The magnetization curve of a spin-½ Heisenberg strip with three sites, one square and four hexagons per cell

Each cell n ∈ ℤ has spins aₙ, bₙ and cₙ of length ½ (ħ = 1), and

H = H₀ − h Sᶻ_total, with H₀ = Σₙ [1.5 (aₙ·bₙ + bₙ·cₙ₊₁) + aₙ·cₙ + bₙ·bₙ₊₁ + cₙ·aₙ₊₂].

Bound M, the ground state's Sᶻ per cell, for h ≥ 0.

Bounds on energies, M and h are rounded outwards (lower ones down, upper ones up). Widths come from the printed bounds.

Let e(h) be the ground-state energy per cell. At h = 2.8, the translates of

K = 0.75 a₂·b₂ + 0.75 a₃·b₃ + 1.5 b₂·c₃ + 0.25 a₂·c₂ + 0.75 a₃·c₃ + b₂·b₃ + c₁·a₃ − 0.75 aᶻ₂ − 2.05 aᶻ₃ − 2 bᶻ₂ − 0.8 bᶻ₃ − 0.75 cᶻ₁ − 0.3 cᶻ₂ − 1.75 cᶻ₃

add up to H. The lowest sectors of K begin at −2.703 for total Sᶻ = −½ (35 states), −3.299 for ½ (35), −3.4713 for 3/2 (21) and −3.461 for 5/2 (7). So e(2.8) ≥ −3.472.

Below, L ≤ e comes in the same way from clusters of up to ten spins, with the best added operator that cancels between translates. These are separate certificates, which are not printed, and L(2.8) = −3.313 improves on the bound from K. A matrix-product state with ⟨H₀⟩ ≤ ε and magnetization m (both rounded safely) gives e ≤ U = ε − hm, rounded up. Reversing all spins shows that M ≥ 0 for h > 0. A ground state at h is a trial state at h′, so (h′ − h)M ≤ U(h) − L(h′), and the best h′ on each side gives the last column. A cluster certificate proves M = 1.5 for h > 4.251.

h | ε | m | U | L | proved M
0 | −2.1545 | 0 | −2.1545 | −2.277 | within ±0.21
0.4 | −2.1368 | 0.0803 | −2.1689 | −2.282 | 0 to 0.31
0.8 | −2.0684 | 0.1937 | −2.2233 | −2.319 | 0 to 0.42
1.2 | −1.9501 | 0.3119 | −2.3243 | −2.413 | 0.05 to 0.54
1.6 | −1.7777 | 0.4349 | −2.4735 | −2.556 | 0.19 to 0.66
2 | −1.5415 | 0.5659 | −2.6733 | −2.751 | 0.32 to 0.80
2.4 | −1.2216 | 0.7111 | −2.9282 | −3.001 | 0.46 to 0.94
2.8 | −0.8303 | 0.8617 | −3.243 | −3.313 | 0.61 to 1.05
3.2 | −0.4093 | 1.0021 | −3.616 | −3.675 | 0.76 to 1.17
3.6 | 0.0649 | 1.1415 | −4.0445 | −4.083 | 0.92 to 1.32
4 | 0.6715 | 1.3008 | −4.5317 | −4.569 | 1.12 to 1.43
4.4 | 1.5 | 1.5 | −5.1 | −5.1 | 1.5

The trial magnetization rises at every step of this grid until it saturates.

At h = 2, the rows 1.2 and 2.8 give (−2.413 + 2.6733)/0.8 ≤ M ≤ (−2.6733 + 3.313)/0.8. That interval depends on the cluster (a run of sites in the order a₁, b₁, c₁, a₂, …) as follows. The row c₁…c₃ beats the −3.472 of K on the same cluster, because K has only simple weights and no other added operator.

best of up to three clusters of each length, by the sum of both L | L(1.2) | L(2.8) | M(2) | width, as a part of saturation | time
b₁…a₃ | −3.119 | −3.485 | 0 to 1.02 | 68% | 0.1 s
c₁…c₃ | −2.577 | −3.389 | 0.12 to 0.90 | 52% | 0.2 s
b₁…c₃ | −2.511 | −3.355 | 0.20 to 0.86 | 44% | 0.3 s
b₁…a₄ | −2.465 | −3.354 | 0.26 to 0.86 | 40% | 2 s
first table (up to 10 spins) | −2.413 | −3.313 | 0.32 to 0.80 | 32% | 9 s

The rounded table can't prove an exactly flat plateau, but it limits how wide one can be. A state of magnetization M has ⟨H₀⟩ ≥ L + hM for every row of the first table. To be a ground state it must lie at or below every trial energy, which is possible only between the fields listed here for chosen values of M.

M | ⟨H₀⟩ ≥ | lowest h | highest h
0 | −2.277 | 0 | (−1.9501 + 2.277)/0.3119 ≤ 1.05
1/2 | −1.751 | (−1.751 + 1.9501)/(0.5 − 0.3119) ≥ 1.05 | (−1.2216 + 1.751)/(0.7111 − 0.5) ≤ 2.51
1 | −0.475 | (−0.475 + 1.2216)/(1 − 0.7111) ≥ 2.58 | (0.6715 + 0.475)/(1.3008 − 1) ≤ 3.82